How small can Am⁴⁺ be?

The americium ion Am⁴⁺ has 91 electrons and a fixed nucleus, with H = Σᵢ(−½∇ᵢ² − 95/rᵢ) + W (continuum, nonrelativistic, atomic units), where W sums 1/rᵢⱼ over 4095 pairs. What do bounds on energies prove about ⟨Σrᵢ⟩, ⟨Σrᵢ²⟩ and ⟨Σ1/rᵢ²⟩ in an exact ground state, of energy E?

Bounds are rounded outwards (lower ones down, upper ones up), as are the two percentages that pin ⟨Σ1/rᵢ²⟩. The gap and percentages come from the printed numbers.

The Hartree–Fock determinant [Rn] 5f⁵ ⁶H° gives E ≤ −27692. So for an observable A and any number t, a lower bound L on H + tA gives, in the ground state, t⟨A⟩ ≥ L − E ≥ L + 27692. Smearing the 91 electrons to Gaussians of width s lowers their repulsion, and their difference from a screening charge (charges q shaped like exp(−r²/a²)) has a positive Coulomb energy. Dropping that square gives Onsager's inequality W ≥ Σᵢu(rᵢ) − D, with u(r) = maxₛ[Σq erf(r/√(a² + s²))/r − 1/(√(2π)s)] and D = ΣΣqq′/√(π(a² + a′²)). That leaves independent electrons, whose lowest levels we add up. At t = 0, (q, a) = (3.7, 0.022), (15.1, 0.082), (37.8, 0.25), (33.2, 0.81) gives D ≤ 10536.18 (the unrounded sum of self-energies near 248, 1109, 2280, 543 and cross terms near 743, 629, 171, 2448, 695, 1670). At a few radii, with one term for each Gaussian and the smeared electron's self-energy last, adding the terms as rounded:

r | best s | u(r) | screened charge 95 − ru
0.01 | 0.011 | 161 + 205 + 170 + 46 − 36 = 546 | 89.5
0.03 | 0.016 | 109 + 196 + 169 + 46 − 25 = 495 | 80.2
0.1 | 0.035 | 37.0 + 134.0 + 160.5 + 46.0 − 11.4 = 366.1 | 58.4
0.3 | 0.082 | 12.3 + 50.3 + 112.5 + 44.0 − 4.9 = 214.2 | 30.7
1 | 0.29 | 3.70 + 15.10 + 37.79 + 29.87 − 1.38 = 85.08 | 9.9
3 | 1.2 | 1.23 + 5.03 + 12.59 + 11.03 − 0.33 = 29.55 | 6.4

Lower bounds on the filled levels of −½∇² − 95/r + u are 1s² −3981.44, 2s² −702.51, 2p⁶ −682.64, 3s² −182.25, 3p⁶ −171.95, 3d¹⁰ −152.18, 4s² −49.15, 4p⁶ −44.23, 4d¹⁰ −34.91, 4f¹⁴ −21.86, 5s² −12.67, 5p⁶ −10.66, 5d¹⁰ −7.06, 6s² −3.46, 6p⁶ −2.87, 5f⁵ −2.79, so E ≥ −17598.55 − 10536.18 ≥ −28135. That gap, 443 or 1.6% of the upper bound's size, gets divided by t, so t can't be small, while a large t distorts the atom.

The virial theorem puts the kinetic energy at T ≤ 28135. Hardy's inequality gives ⟨Σ1/rᵢ²⟩ ≤ 8T ≤ 225080. Filling oscillator shells, 2 × 1.5 + 6 × 2.5 + 12 × 3.5 + 20 × 4.5 + 30 × 5.5 + 21 × 6.5 = 451.5, gives ⟨Σrᵢ²⟩ ≥ 451.5²/2T ≥ 3.6. Filling hydrogenic ones gives ⟨Σ1/rᵢ⟩ ≤ 2√((2/2 + 8/8 + 18/18 + 32/32 + 31/50)T) ≤ 722, so ⟨Σrᵢ⟩ ≥ 91²/722 ≥ 11.4. Adding tA to the one-electron potential, and refitting the screening, gives, around the best t:

A | t | L | ⟨A⟩
Σ1/rᵢ² | −0.02 | −29191 | ≤ 74950
Σ1/rᵢ² | −0.05 | −31252 | ≤ 71200
Σ1/rᵢ² | −0.1 | −37990 | ≤ 102980
Σ1/rᵢ² | 0.03 | −26844 | ≥ 28266
Σ1/rᵢ² | 0.07 | −25483 | ≥ 31557
Σ1/rᵢ² | 0.15 | −23471 | ≥ 28140
Σrᵢ | 50 | −26381 | ≥ 26.2
Σrᵢ | 100 | −24869 | ≥ 28.2
Σrᵢ | 200 | −22138 | ≥ 27.7
Σrᵢ² | 50 | −27149 | ≥ 10.8
Σrᵢ² | 100 | −26439 | ≥ 12.5
Σrᵢ² | 200 | −25273 | ≥ 12.0

With the term 100r², (q, a) = (2.4, 0.018), (9.2, 0.057), (26.4, 0.16), (53, 0.41) gives D ≤ 12931.70 and, per electron, the lower bounds 1s² −3936.65, 2s² −659.91, 2p⁶ −639.55, 3s² −142.78, 3p⁶ −132.31, 3d¹⁰ −112.09, 4s² −9.98, 4p⁶ −5.06, 4d¹⁰ 4.26, 4f¹⁴ 17.03, 5s² 40.39, 5p⁶ 42.86, 5d¹⁰ 47.30, 5f¹³ 52.47, so H + tA ≥ −13506.99 − 12931.70 ≥ −26439. Hence ⟨Σrᵢ²⟩ ≥ (−26439 + 27692)/100 ≥ 12.5. Compared with t = 0, this filling has 8 more in 5f, with 2 fewer in 6s and 6 fewer in 6p.

With the term 100r, (q, a) = (2.5, 0.018), (9.3, 0.058), (27.8, 0.16), (51.4, 0.42) gives D ≤ 13007.72 and, per electron, the lower bounds 1s² −3929.50, 2s² −650.13, 2p⁶ −630.44, 3s² −127.92, 3p⁶ −117.87, 3d¹⁰ −98.65, 4s² 10.81, 4p⁶ 15.60, 4d¹⁰ 24.57, 4f¹⁴ 36.71, 5s² 61.97, 5p⁶ 64.35, 5d¹⁰ 68.64, 5f¹³ 73.83, so H + tA ≥ −11860.37 − 13007.72 ≥ −24869. Hence ⟨Σrᵢ⟩ ≥ (−24869 + 27692)/100 ≥ 28.2.

The term −0.05/r² lowers the effective l of s states to √(¼ − 0.1) − ½ = −0.11. Then (q, a) = (3.4, 0.019), (15.1, 0.076), (38.4, 0.25), (32.5, 0.79) gives D ≤ 10712.12 and, per electron, the lower bounds 1s² −5174.72, 2s² −822.13, 2p⁶ −710.44, 3s² −209.37, 3p⁶ −178.06, 3d¹⁰ −154.51, 4s² −56.18, 4p⁶ −45.50, 4d¹⁰ −35.15, 4f¹⁴ −21.82, 5s² −14.59, 5p⁶ −11.01, 5d¹⁰ −7.17, 6s² −4.03, 6p⁶ −3.11, 5f⁵ −2.89, so H + tA ≥ −20538.99 − 10712.12 ≥ −31252. Hence ⟨Σ1/rᵢ²⟩ ≤ (−31252 + 27692)/(−0.05) ≤ 71200.

For comparison, per electron in the determinant's (not canonical) orbitals:

subshell | ⟨1/r²⟩ | ⟨r⟩ | ⟨r²⟩
1s | 17874 | 0.0159 | 0.000338
2s | 2033 | 0.0665 | 0.00517
2p | 680 | 0.0560 | 0.00380
3s | 480 | 0.165 | 0.0310
3p | 161 | 0.156 | 0.0282
3d | 94.4 | 0.135 | 0.0213
4s | 132 | 0.350 | 0.137
4p | 44.2 | 0.349 | 0.138
4d | 25.0 | 0.344 | 0.135
4f | 15.5 | 0.328 | 0.125
5s | 34.9 | 0.715 | 0.570
5p | 11.4 | 0.743 | 0.617
5d | 5.70 | 0.821 | 0.762
5f | 2.39 | 1.08 | 1.37
6s | 6.80 | 1.57 | 2.74
6p | 2.10 | 1.72 | 3.30
sum over all 91 | 47994 | 46.9 | 49.3

So ⟨Σ1/rᵢ²⟩, of which 1s supplies 74%, is pinned between 65% and 149% of the determinant's value. The bound on ⟨Σrᵢ⟩ reaches 60% (from T alone, 24%), and that on ⟨Σrᵢ²⟩, of which 6p supplies 40%, reaches 25% (from T alone, 7.3%). Neither gets an upper bound, since for t < 0 the energy is unbounded below.